Ground-state bootstrap of a circuit of five Josephson junctions on three islands

Superconducting islands 1, 2 and 3 and the ground, 0, are joined by the junctions 1–2, 1–3 (two pairs at a time, flux phase π), 2–0 (area 0.5, two pairs at a time), 2–3 (area 0.5, flux phase π) and 3–0. A junction of the default area, 1, has capacitance C and Josephson energy 2, in units of e²/2C. H = 4nᵀc⁻¹n + V, where c is the capacitance matrix in units of C, nⱼ = −i ∂/∂φⱼ counts Cooper pairs, with no cut-off, and
  V = −2 cos φ₃ − 2 cos(φ₁ − φ₂) − cos 2φ₂ + cos(φ₂ − φ₃) + 2 cos(2φ₁ − 2φ₃).
Bound the ground energy E₀ on both sides.

Bounds are rounded outwards (lower ones down, upper ones up). Gaps and growth factors come from the printed numbers.

Here c = [2, −1, −1; −1, 2, −0.5; −1, −0.5, 2.5], so the charging energy is 4.75n₁² + 6n₁n₂ + 5n₁n₃ + 4n₂² + 4n₂n₃ + 3n₃². The ground state is invariant under (φ₁, φ₂, φ₃) → (−φ₁, −φ₂, −φ₃). For an angle θ, write i[H, θ] = 2κm with [θ, m] = i, and V′ = i[m, V]. The stationarity of m sin tθ is the recursion 2κt⟨m cos tθ m⟩ = ⟨V′ sin tθ⟩ − ½κt³⟨cos tθ⟩. For instance, at t = 1:
  θ = 2φ₁ − 2φ₃: κ = 11, m = (9n₁ + 4n₂ − 2n₃)/22, V′ = (−2 sin φ₃ + 5 sin(φ₁ − φ₂) + 4 sin 2φ₂ − 3 sin(φ₂ − φ₃) − 22 sin(2φ₁ − 2φ₃))/11
    ⟨m cos θ m⟩ = (−22 + 2⟨cos(2φ₁ − φ₃)⟩ − 121⟨cos(2φ₁ − 2φ₃)⟩ − 3⟨cos(2φ₁ − φ₂ − φ₃)⟩ + 5⟨cos(φ₁ + φ₂ − 2φ₃)⟩ − 2⟨cos(2φ₁ − 3φ₃)⟩ − 5⟨cos(3φ₁ − φ₂ − 2φ₃)⟩ − 4⟨cos(2φ₁ + 2φ₂ − 2φ₃)⟩ + 3⟨cos(2φ₁ + φ₂ − 3φ₃)⟩ + 4⟨cos(2φ₁ − 2φ₂ − 2φ₃)⟩ + 22⟨cos(4φ₁ − 4φ₃)⟩)/484
  θ = φ₁ − φ₂: κ = 2.75, m = (7n₁ − 4n₂ + 2n₃)/11, V′ = (4 sin φ₃ + 22 sin(φ₁ − φ₂) − 8 sin 2φ₂ + 6 sin(φ₂ − φ₃) − 20 sin(2φ₁ − 2φ₃))/11
    ⟨m cos θ m⟩ = (88 + 32⟨cos(φ₁ + φ₂)⟩ − 24⟨cos(φ₁ − φ₃)⟩ − 121⟨cos(φ₁ − φ₂)⟩ − 16⟨cos(φ₁ − φ₂ + φ₃)⟩ + 16⟨cos(φ₁ − φ₂ − φ₃)⟩ − 88⟨cos(2φ₁ − 2φ₂)⟩ − 80⟨cos(φ₁ + φ₂ − 2φ₃)⟩ + 24⟨cos(φ₁ − 2φ₂ + φ₃)⟩ − 32⟨cos(φ₁ − 3φ₂)⟩ + 80⟨cos(3φ₁ − φ₂ − 2φ₃)⟩)/484

For a real periodic F, H is the local energy ε = (H exp F)/exp F plus a positive form in the operators ∂ⱼ − ∂ⱼF. Take
  F = 0.43 cos φ₃ + 0.4 cos(φ₁ − φ₂) + 0.06 cos 2φ₂ − 0.2 cos(φ₂ − φ₃) − 0.15 cos(2φ₁ − 2φ₃)
  ∂₁F = −0.4 sin(φ₁ − φ₂) + 0.3 sin(2φ₁ − 2φ₃)
  ∂₂F = 0.4 sin(φ₁ − φ₂) − 0.12 sin 2φ₂ + 0.2 sin(φ₂ − φ₃)
  ∂₃F = −0.43 sin φ₃ − 0.2 sin(φ₂ − φ₃) − 0.3 sin(2φ₁ − 2φ₃)
  ε = −0.7099 + 0.086 cos φ₂ − 0.71 cos φ₃ − 0.048 cos(φ₁ + φ₂) + 0.12 cos(φ₁ − φ₃) − 0.9 cos(φ₁ − φ₂) − 0.04 cos 2φ₂ + 0.048 cos(φ₂ + φ₃) + 0.4 cos(φ₂ − φ₃) + 0.27735 cos 2φ₃ + 0.0645 cos(2φ₁ − φ₃) + 0.086 cos(φ₁ − φ₂ + φ₃) − 0.086 cos(φ₁ − φ₂ − φ₃) + 0.1032 cos(2φ₂ + φ₃) − 0.1032 cos(2φ₂ − φ₃) − 0.086 cos(φ₂ − 2φ₃) + 0.35 cos(2φ₁ − 2φ₃) − 0.09 cos(2φ₁ − φ₂ − φ₃) + 0.22 cos(2φ₁ − 2φ₂) + 0.15 cos(φ₁ + φ₂ − 2φ₃) − 0.12 cos(φ₁ − 2φ₂ + φ₃) + 0.048 cos(φ₁ − 3φ₂) + 0.0288 cos 4φ₂ − 0.048 cos(3φ₂ − φ₃) + 0.06 cos(2φ₂ − 2φ₃) − 0.0645 cos(2φ₁ − 3φ₃) − 0.15 cos(3φ₁ − φ₂ − 2φ₃) − 0.036 cos(2φ₁ + 2φ₂ − 2φ₃) + 0.09 cos(2φ₁ + φ₂ − 3φ₃) + 0.036 cos(2φ₁ − 2φ₂ − 2φ₃) + 0.12375 cos(4φ₁ − 4φ₃)
A sum of squares proves ε ≥ −2.55, so E₀ ≥ −2.55.

At level L, an operator O combines products of up to L of V's exponentials, and of up to L − 1 with one nⱼ. Every state has ⟨O†O⟩ ≥ 0, and the ground state is stationary and has ⟨O†[H, O]⟩ ≥ 0 too. The least and greatest ⟨H⟩ that they allow bound E₀, by exactly checked semidefinite duals. The gap is from the lower bound to the best trial energy, relative to the energy gained from V, −E₀ ≈ 1.56.

L | operators | lower, from ⟨O†O⟩ alone | lower | upper | gap | seconds
1 | 14 | −2.83 | −2.13 | none | 0.36 | 0.1
2 | 94 | −1.621 | −1.575 | 2.01 | 0.0077 | 55

Trial states give E₀ ≤ −0.65 (a product state) and E₀ ≤ −1.563 (all |nⱼ| ≤ 9). With constraints left out at level 2:

restriction | lower | distance from the best trial energy grows by
no product of two exponentials | −1.73 | ×14
no new operator uses φ₁ − φ₂ | −1.68 | ×9.8
no new operator uses φ₂ − φ₃ | −1.616 | ×4.4

The constraints bound other means too. The last two columns are uncertified.

mean of | certified at level 2, with ⟨H⟩ ≤ the trial energy | an optimum of ⟨O†O⟩ ≥ 0 at level 1 | product state
cos(φ₁ − φ₂) | [0.499, 0.570] | 0.65 | 0.016
cos(2φ₁ − 2φ₃) | [−0.192, −0.160] | −0.39 | −0.0014

Second-order perturbation theory gives −1.774, which is provably too low.